Casimir inequalities for the spin-(½, 3/2) Heisenberg ladder with unequal legs

Each cell n ∈ ℤ has spins aₙ and bₙ of lengths ½ and 3/2 (ħ = 1), and

H = Σₙ [2 aₙ·aₙ₊₁ + 3 bₙ·bₙ₊₁ + 4 aₙ·bₙ].

Bound the ground-state energy per cell, e, in exact rationals by adding angular momenta.

Bounds and percentage ranges are rounded outwards (lower ends down, upper ends up), but a fraction's decimal after ≈ is rounded to the nearest. The gap and percentages come from the printed bounds.

Averaged over n, let x = ⟨aₙ·aₙ₊₁⟩, y = ⟨bₙ·bₙ₊₁⟩ and z = ⟨aₙ·bₙ⟩, so that e = 2x + 3y + 4z. A block here is two groups of spins, with one coupling inside each and one between them. The pairs in a group of total length A add up to [A(A + 1) − Σs(s + 1)]/2, and groups of lengths A ≥ B have a scalar product in [−B(A + 1), AB]. A block's lowest level is a linear inequality on the means, and a linear program combines these.

Single bonds give x ≥ −3/4, y ≥ −15/4 and z ≥ −5/4, so e ≥ −3/2 − 45/4 − 5 = −71/4 = −17.75.

Blocks of three spins:
- a₁·(b₁ + a₂) ≥ −½×(2 + 1), so x + z ≥ −3/2 (the last optimum had −2).
- b₂·(b₁ + b₃) ≥ −3/2×(3 + 1), so y ≥ −3 (was −15/4).
Then e = 2(x + z) + 3y + 2z ≥ −3 − 9 − 5/2 = −29/2 = −14.5. An optimal point is x = −1/4, y = −3, z = −5/4.

Blocks of four spins:
- b₂·(b₁ + a₂ + b₃) ≥ −3/2×(7/2 + 1), so 2y + z ≥ −27/4 (was −29/4).
Then e = 2(x + z) + (3/2)(2y + z) + (1/2)z ≥ −3 − 81/8 − 5/8 = −55/4 = −13.75. An optimal point is x = −1/4, y = −11/4, z = −5/4. Such blocks of five or six gain nothing in x, y and z alone.

All two-group blocks of up to six among seven consecutive spins (ordered a₁, b₁, a₂, …), with 10 unknowns, stay at −55/4.

From above, take products of blocks in which two groups at full length are coupled to their least total spin. The projection theorem gives the moments, and a bond between blocks has their product. Periods of 1, 2, 3 and 4 cells were searched.
- Single spins, repeated every two cells: point a₁, b₂ up and b₁, a₂ down. Then x = −1/4, y = −9/4 and z = −3/4, so e ≤ −41/4 = −10.25.
- Pairs: nothing lower was found.
- Up to five spins, repeated every four cells: couple a₁ + b₂ + a₃ (spin 5/2) with a₂ to total spin 2, pointing up, so that, for example, ⟨a₂·b₂⟩ = −21/20, ⟨a₁·a₂⟩ = −7/20, ⟨bᶻ₂⟩ = 7/5, ⟨aᶻ₁⟩ = 7/15 and ⟨aᶻ₂⟩ = −1/3; couple b₃ + a₄ + b₅ (spin 7/2) with b₄ to total spin 2, pointing down, so that, for example, ⟨a₄·b₄⟩ = −27/28, ⟨b₃·b₄⟩ = −81/28, ⟨aᶻ₄⟩ = −3/7, ⟨bᶻ₃⟩ = −9/7 and ⟨bᶻ₄⟩ = 1. Then x = (−2×7/20 − 2×1/5)/4 = −11/40, y = (−2×9/5 − 2×81/28)/4 = −657/280 and z = (−2×3/5 − 21/20 − 27/28)/4 = −45/56, so e ≤ −605/56 ≈ −10.8036.

Numerically, weighted clusters of 9 spins certify e ≥ −13.188 (0.6 s for the best cluster tried), and a matrix-product state of bond dimension 32 certifies e ≤ −12.736 (1 s). The gap between the rational bounds −55/4 and −605/56 is 2.95, about 23% of |e| ≈ 12.736. By the numerical bounds, the rational lower bound's own error is 19 to 35% of that gap.

The matrix-product state has x = −0.276, y = −2.613 and z = −1.086 (uncertified). Its excess over −55/4, which includes its own error, is the sum of each inequality's slack times its multiplier:

inequality | slack | multiplier | product
x + z ≥ −3/2 | 0.138 | 2 | 0.276
2y + z ≥ −27/4 | 0.438 | 3/2 | 0.657
z ≥ −5/4 | 0.164 | 1/2 | 0.082

These products, from the rounded means, add up to 1.015.

With coupling J on the z bonds, e = 2x + 3y + Jz. Other blocks then matter too:
- a₂·(a₁ + a₃) ≥ −½×(1 + 1), so x ≥ −1/2.
- a₂·(a₁ + b₂ + a₃) ≥ −½×(5/2 + 1), so 2x + z ≥ −7/4.

J | optimal x, y, z | e ≥
0 to 5/2 | −1/2, −3, −3/4 | −10 − (3/4)J
5/2 to 12 | −1/4, −11/4, −5/4 | −35/4 − (5/4)J